Covering a molecule with small reduced density matrices: one C=N bond and one C–H σ bond of the molecule C=NC(=C)CC

The molecule C₅H₉N (SMILES C=NC(=C)CC, with its heavy atoms numbered from the left). Bond lengths in Å: C1–N 1.25; C1–H7 1.09. We keep 6 electrons in 6 localized RHF/6-31G orbitals, and freeze the other 40. Filled in the mean field: 1 = σ(C1–N), 2 = σ(C1–H7), 3 = π(C1–N). Empty: 4 = π*(C1–N), 5 = σ*(C1–H7), 6 = σ*(C1–N).

H = Σ h_pq E_pq + ½ Σ (pq|rs)(E_pq E_rs − δ_qr E_ps), where E_pq = a_p†a_q + b_p†b_q, and a and b annihilate up and down electrons. Our bounds are for this finite model, defined by these rounded integrals, with h_pq = h_qp, (pq|rs) = (qp|rs) = (rs|pq) and all others zero. Repulsion integrals under 10 were replaced by their mean field. All energies are in millihartree.
h11 = −3755, h22 = −2924, h33 = −2723, h44 = −2495, h55 = −2043, h66 = −2300, h12 = −110, h15 = −21, h16 = −13, h23 = 3, h25 = −335, h26 = −105, h34 = −47, h45 = −4, h46 = 2, h56 = −62
(11|11) = 827, (11|22) = 408, (11|33) = 559, (11|44) = 558, (11|55) = 423, (11|66) = 732, (22|22) = 693, (22|33) = 365, (22|44) = 411, (22|55) = 639, (22|66) = 433, (33|33) = 493, (33|44) = 500, (33|55) = 366, (33|66) = 534, (44|44) = 534, (44|55) = 410, (44|66) = 558, (55|55) = 638, (55|66) = 445, (66|66) = 705
(12|12) = 13, (13|13) = 66, (14|14) = 27, (15|15) = 16, (16|16) = 162, (23|23) = 17, (24|24) = 28, (25|25) = 157, (26|26) = 24, (34|34) = 155, (35|35) = 11, (36|36) = 29, (45|45) = 19, (46|46) = 43, (56|56) = 25
(11|15) = −17, (11|16) = −60, (11|25) = 104, (11|26) = 38, (11|34) = −47, (22|12) = 17, (22|15) = 24, (22|16) = 80, (22|34) = 104, (33|16) = −37, (33|25) = 75, (33|26) = 21, (33|34) = −46, (44|16) = −21, (44|25) = 92, (44|26) = 16, (44|34) = −22, (55|12) = 10, (55|15) = 17, (55|16) = 78, (55|34) = 93, (66|15) = −15, (66|16) = −41, (66|25) = 111, (66|26) = 25, (66|34) = −29
(12|15) = 12, (12|16) = 14, (12|25) = 10, (12|26) = 13, (12|34) = 10, (12|56) = 13, (13|23) = 11, (13|24) = 17, (13|45) = 10, (13|46) = 48, (14|36) = 27, (15|26) = 11, (15|56) = 17, (16|25) = 34, (16|26) = −11, (16|34) = 121, (16|56) = −11, (23|24) = 21, (23|35) = 12, (23|45) = 15, (24|35) = 15, (24|45) = 20, (24|46) = 14, (25|34) = 33, (25|56) = −13, (26|34) = −13, (26|56) = 19, (34|56) = −10, (35|45) = 13

We want to raise a lower bound on the energy E of the lowest singlet by treating small clusters of orbitals exactly. Which clusters should they be, and how much does it matter that they agree where they overlap? The variational 2-RDM (two-electron reduced density matrix) lower bound, or bootstrap, is a semidefinite program. Its unknowns are the one- and two-body moments (expectation values), and it minimizes ⟨H⟩ under conditions that the true state meets. The moments that it finds, the minimizer, need not be those of any state. They can be taken real, and averaged over spin rotations. We start with the sum rules ⟨N⟩ = 6, ⟨E_pq N⟩ = 6⟨E_pq⟩ and ⟨S²⟩ = 0, and with ⟨O†O⟩ ≥ 0 for every O that removes two electrons (the P condition), adds two (Q) or moves one (G). At each step we try several further conditions, and keep the cheapest that gains at least nine tenths as much as the best.

For orbital 1, say, α1 = a1†a1, β1 = b1†b1, α1′ = 1 − α1, n1 = E11, m1 = 2 − n1, S1 is its spin, and z1, s1 and d1 project on zero, single and double occupation. A configuration lists the number of electrons in each orbital. The upper bound comes from a truncated configuration-interaction (CI) trial state, here multireference CISD (up to two electrons moved from 222000 or 220200), at −11729.312. Its main configurations, with their weights rounded down, are 222000 94.7%, 220200 3.1%, 121101 0.77%, 202020 0.70%, 022002 0.25%, 211110 0.13%. We build several such states with the help of full CI, which is affordable here, and pick one with a small error. Full CI also guides the search, by showing how much is left to gain. Numbers are computed in floating point unless they are called proved. Proved bounds are rounded outwards. Unproved energies and gains can be off by 1 in their last digit, as we round them so that they add up. Working uses the printed numbers, an expectation value given without working uses the unrounded moments, and a 0 may be a small number rounded.

Step 1. P, Q and G give −11734.311, which leaves a gap of 4.999. We show a few of the moments, rounded, in units of 10⁻⁴. We mostly pick ones that differ a lot from the trial state's, or that a test below depends on.
moment | meaning | trial state | minimizer
d5 | σ*(C1–H7) doubly occupied | 73 | 95
d6 | σ*(C1–N) doubly occupied | 31 | 40
m2m3 | holes in σ(C1–H7) times holes in π(C1–N) | 28 | 111
n4n5 | electrons in π*(C1–N) times electrons in σ*(C1–H7) | 26 | 99
S1·S5 | spin correlation of σ(C1–N) and σ*(C1–H7) | 1 | 6
S4·S6 | spin correlation of π*(C1–N) and σ*(C1–N) | −34 | −42
E52² | a pair from σ(C1–H7) to σ*(C1–H7) | −1689 | −1859
Against the trial state, the minimizer changes the terms of H that move no electrons by +7.09. Among the others, it saves most on moving a pair from σ(C1–H7) to σ*(C1–H7) (−2.67), then two electrons from σ(C1–N) and π(C1–N) to π*(C1–N) and σ*(C1–N) (−2.33), then a pair from π(C1–N) to π*(C1–N) (−2.21).
With K = n4 + n5 + n6 electrons excited, ⟨K(K − 1)⟩/⟨K⟩ would be 1 for double excitations alone. It is 1.04 in the trial state and 1.29 in the minimizer, whose excitations come in larger bunches.

Erdahl's T1 condition is ⟨O†O + OO†⟩ ≥ 0 for any sum O of products of three annihilators. The three-body terms cancel. T2 is like T1, but for products of a creator followed by two annihilators. The negative eigenvalues of the whole T1 matrix, over spin orbitals, add up to −626 in those units, with most weight on products of the orbitals 245 (12%), 235 (9%), 136 (6%) and 125 (5%). Those of T2 add up to −3170, led by 3†25 (5%), 4†25 (4%), 4†34 (4%) and 2†24 (4%).

To find the numbered tests, we scan thousands of simple inequalities at the minimizer, and pick a few that it breaks, favouring short ones with a large estimated gain.

(1) W = S4·S5 − S1·S5 vanishes unless σ*(C1–H7) has an unpaired electron. If only orbital 4 has one too, W ≥ −¾, and if only 1 has, W ≥ −¼. If both have, W is 0 in the quartet and ±½√3 in the doublets. So, rounding down, W ≥ −⅞ s5.
⟨⅞ s5 + S4·S5 − S1·S5⟩ = ⅞(7) + (−13) − 6 ≈ −12.9, which is impossible. The trial state gives 4.6.

(2) The spin of σ*(C1–N) can't pair fully with σ(C1–N) and π*(C1–N) at once. They have spin j ≤ 1, and its product with a spin ½ is at least −(j + 1)/2. So S6·(S1 + S4) ≥ −s6.
⟨s6 + S1·S6 + S4·S6⟩ = 78 + (−48) + (−42) = −12, which is impossible. The trial state gives 4.8.

We can ask that a few orbitals have a positive reduced density matrix, with only the electron numbers and spins that the other orbitals can complete. Its higher moments are new unknowns, shared with any other condition on those orbitals.
A condition's cost is its number of Lagrange multipliers: one for an equation or inequality, and r(r + 1)/2 for each spin block with r rows, which makes 2034 for P, Q and G. Its least eigenvalue is that of its matrix at the current minimizer, in the moments' units, with a row for each distinct product of operators. Its gain is the rise in the bound when we add it and solve again. A density matrix has a row for each allowed state. Higher moments are chosen to make the least eigenvalue as large as possible, even where kept conditions share them.
We rank the small sets of orbitals by an estimate of their gain, and try the leading ones and a few others. Once we have kept two sets of four orbitals, we rank only sets of three, and try a set of four only if a test points to it or it was a runner-up in the last step.
condition | cost | least eigenvalue | gain
density matrix of {1,4,5} | 105 | −1.1 | 0.184
density matrix of {1,4,6} | 105 | −0.60 | 0.366
density matrix of {2,3,4} | 105 | −1.1 | 0.267
density matrix of {2,4,5} | 105 | −1.1 | 0.418
density matrix of {2,5,6} | 105 | −0.78 | 0.309
density matrix of {3,4,5} | 105 | −1.2 | 0.301
density matrix of {1,2,5,6} | 860 | −0.56 | 1.832
density matrix of {2,3,4,5} | 860 | −1.0 | 1.790
We keep the density matrix of {1,2,5,6}, and the gap falls to 3.167.

T2′ extends T2 by letting each of its two squares add its own single annihilators, on any of the same orbitals, to O. Braces limit O to some orbitals. Doublet or quartet limits O to that spin. An independent density matrix keeps its higher moments to itself, which matters only if it has two or more orbitals in common with another. Three-positivity is ⟨O†O⟩ ≥ 0 for every O with terms of degree one and three, with the three-body moments as new unknowns.
How much of that density matrix was needed? Each of these follows from it, and is tried in its place.
condition | cost | least eigenvalue | gain | part of its gain
T1 on {1,2,5,6} | 220 | −13 | 0.827 | 45%
quartet T2 on {1,2,5,6} | 300 | −7.5 | 0.286 | 16%
density matrices of {1,2,5}, {1,2,6}, {1,5,6} and {2,5,6} | 420 | −0.83 | 0.648 | 35%
independent density matrices of {1,2,5}, {1,2,6}, {1,5,6} and {2,5,6} | 420 | – | 0.625 | 34%
T2′ on {1,2,5,6} | 2928 | −23 | 1.503 | 82%
T1 on {1,2,5,6} plus T2′ on {1,2,5,6} | 3148 | – | 1.514 | 83%
three-positivity on {1,2,5,6} | 5732 | −16 | 1.754 | 96%

Step 2.
moment | meaning | trial state | minimizer
d4 | π*(C1–N) doubly occupied | 323 | 369
m2m3 | holes in σ(C1–H7) times holes in π(C1–N) | 28 | 127
m2n4 | holes in σ(C1–H7) times electrons in π*(C1–N) | 37 | 128
m3n4 | holes in π(C1–N) times electrons in π*(C1–N) | 1373 | 1520
E43² | a pair from π(C1–N) to π*(C1–N) | −3495 | −3637
⟨K(K − 1)⟩/⟨K⟩ is 1.30, against 1.04 in the trial state.

(3) This tests the amplitude for moving two electrons from σ(C1–H7) and π*(C1–N) to π(C1–N) and σ*(C1–H7) with the T1 operators u = b2a3a4, v = a2b2a5 and w = a3b3a5, writing (u,v) for ⟨u†v + vu†⟩.
(u,u) = ⟨β2α3α4 + β2′α3′α4′⟩ = ⟨½ n4 + ¼ m2m3 − ¼ m2n4 − ¼ m3n4 − ⅓ S2·S3 − ⅓ S2·S4 + ⅓ S3·S4⟩ = ½(788) + ¼(127) − ¼(128) − ¼(1520) − ⅓(−10) − ⅓(8) + ⅓(−33) ≈ 3.4
(v,v) = ⟨α2β2α5 + α2′β2′α5′⟩ = ⟨½ n5 + z2 − ½ m2n5⟩ = ½(189) + 89 − ½(365) = 1
(w,w) = ⟨α3β3α5 + α3′β3′α5′⟩ = ⟨½ n5 + z3 − ½ m3n5⟩ = ½(189) + 364 − ½(97) = 410
(u,v) = ⟨−a2†a5†a4a3⟩ = ⟨−⅙ E23E54 + ⅙ E53E24⟩ = −⅙(−10) + ⅙(−12) ≈ −0.3
(u,w) = ⟨−a5†b3†b2a4⟩ = ⟨−⅓ E32E54 − ⅙ E52E34⟩ = −⅓(−287) − ⅙(144) ≈ 72
(v,w) = ⟨a3†b3†b2a2⟩ = ⟨½ E32²⟩ = ½(86) = 43
For O = 5u + 3v − w, (O,O) = 25(3.4) + 9(1) + 410 + 30(−0.3) − 10(72) − 6(43) = −483, which is impossible. The trial state gives 172.

(4) The spin of σ(C1–N) can couple to π*(C1–N) only while that holds one electron, and S1·S4 is −¾ in a singlet and ¼ in a triplet. So S1·S4 ≤ ¼ s4.
⟨¼ s4 − S1·S4⟩ = ¼(50) − 26 = −13.5, which is impossible. The trial state gives 4.8.

condition | cost | least eigenvalue | gain if independent | gain
density matrix of {1,4} | 15 | −6.5 | – | 0.088
density matrix of {1,2,4} | 105 | −1.7 | 0.101 | 0.102
density matrix of {1,4,6} | 105 | −1.7 | 0.174 | 0.244
density matrix of {2,4,5} | 105 | −0.81 | 0.253 | 0.303
density matrix of {3,4,6} | 105 | −2.0 | – | 0.283
density matrix of {1,3,4,6} | 860 | −1.0 | 0.989 | 1.001
density matrix of {2,3,4,5} | 860 | −1.0 | 1.116 | 1.120
We keep the density matrix of {2,3,4,5}, and the gap falls to 2.047.

Step 3.
moment | meaning | trial state | minimizer
n4 | electrons in π*(C1–N) | 741 | 785
z1 | σ(C1–N) empty | 29 | 37
m3n4 | holes in π(C1–N) times electrons in π*(C1–N) | 1373 | 1474
S1·S4 | spin correlation of σ(C1–N) and π*(C1–N) | 19 | 23
E61² | a pair from σ(C1–N) to σ*(C1–N) | −1035 | −1146

The negative eigenvalues of T1 add up to −155, led by 346 (14%), 134 (12%), 136 (11%) and 146 (8%). Those of T2 add up to −768, led by 3†34 (7%), 4†34 (7%), 4†16 (5%) and 1†34 (5%).

(5) The spin of π*(C1–N) can couple to σ(C1–N) only while that holds one electron. So S1·S4 ≤ ¼ s1.
⟨¼ s1 − S1·S4⟩ = ¼(80) − 23 = −3, which is impossible. The trial state gives 1.7.

condition | cost | least eigenvalue | gain if independent | gain
density matrix of {1,4} | 15 | −1.5 | – | 0.020
density matrix of {1,3,4} | 105 | −0.72 | 0.042 | 0.053
density matrix of {1,3,6} | 105 | −0.43 | 0.067 | 0.106
density matrix of {1,4,5} | 105 | −0.66 | 0.065 | 0.067
density matrix of {1,4,6} | 105 | −0.51 | 0.074 | 0.146
density matrix of {1,3,4,6} | 860 | −0.60 | 0.770 | 0.785
We keep the density matrix of {1,3,4,6}, and the gap falls to 1.262.

In one more step we solve with 3 conditions, but the one that we would keep narrows the gap by under 1%. We stop without it.

These three additions cost 2580. Leaving out each addition in turn would lose 1.376, 0.904 and 0.785. For comparison, P, Q and G would leave 3.424 with the density matrices of all triples at a cost of 2100, or 1.283 with all of T1 at a cost of 2695, or 0.571 with all of T2′ at a cost of 30201.

For the conditions that we kept, the Lagrange multipliers write H as a constant plus terms with nonnegative expectation values (a sum-of-squares certificate, too long to print). Rounding them and the trial state, checking in exact arithmetic and rounding the result outwards proves −11730.575 ≤ E ≤ −11729.311.
Evaluating the certificate in the trial state shows where the remaining gap is, rounded so as to add up: 0.086 in P, 0.083 in Q, 0.812 in G, 0.055 in the density matrix of {1,2,5,6}, 0.076 in the density matrix of {2,3,4,5} and 0.150 in the density matrix of {1,3,4,6}. Full CI gives −11729.794, so 0.482 of the gap is the trial state's own error.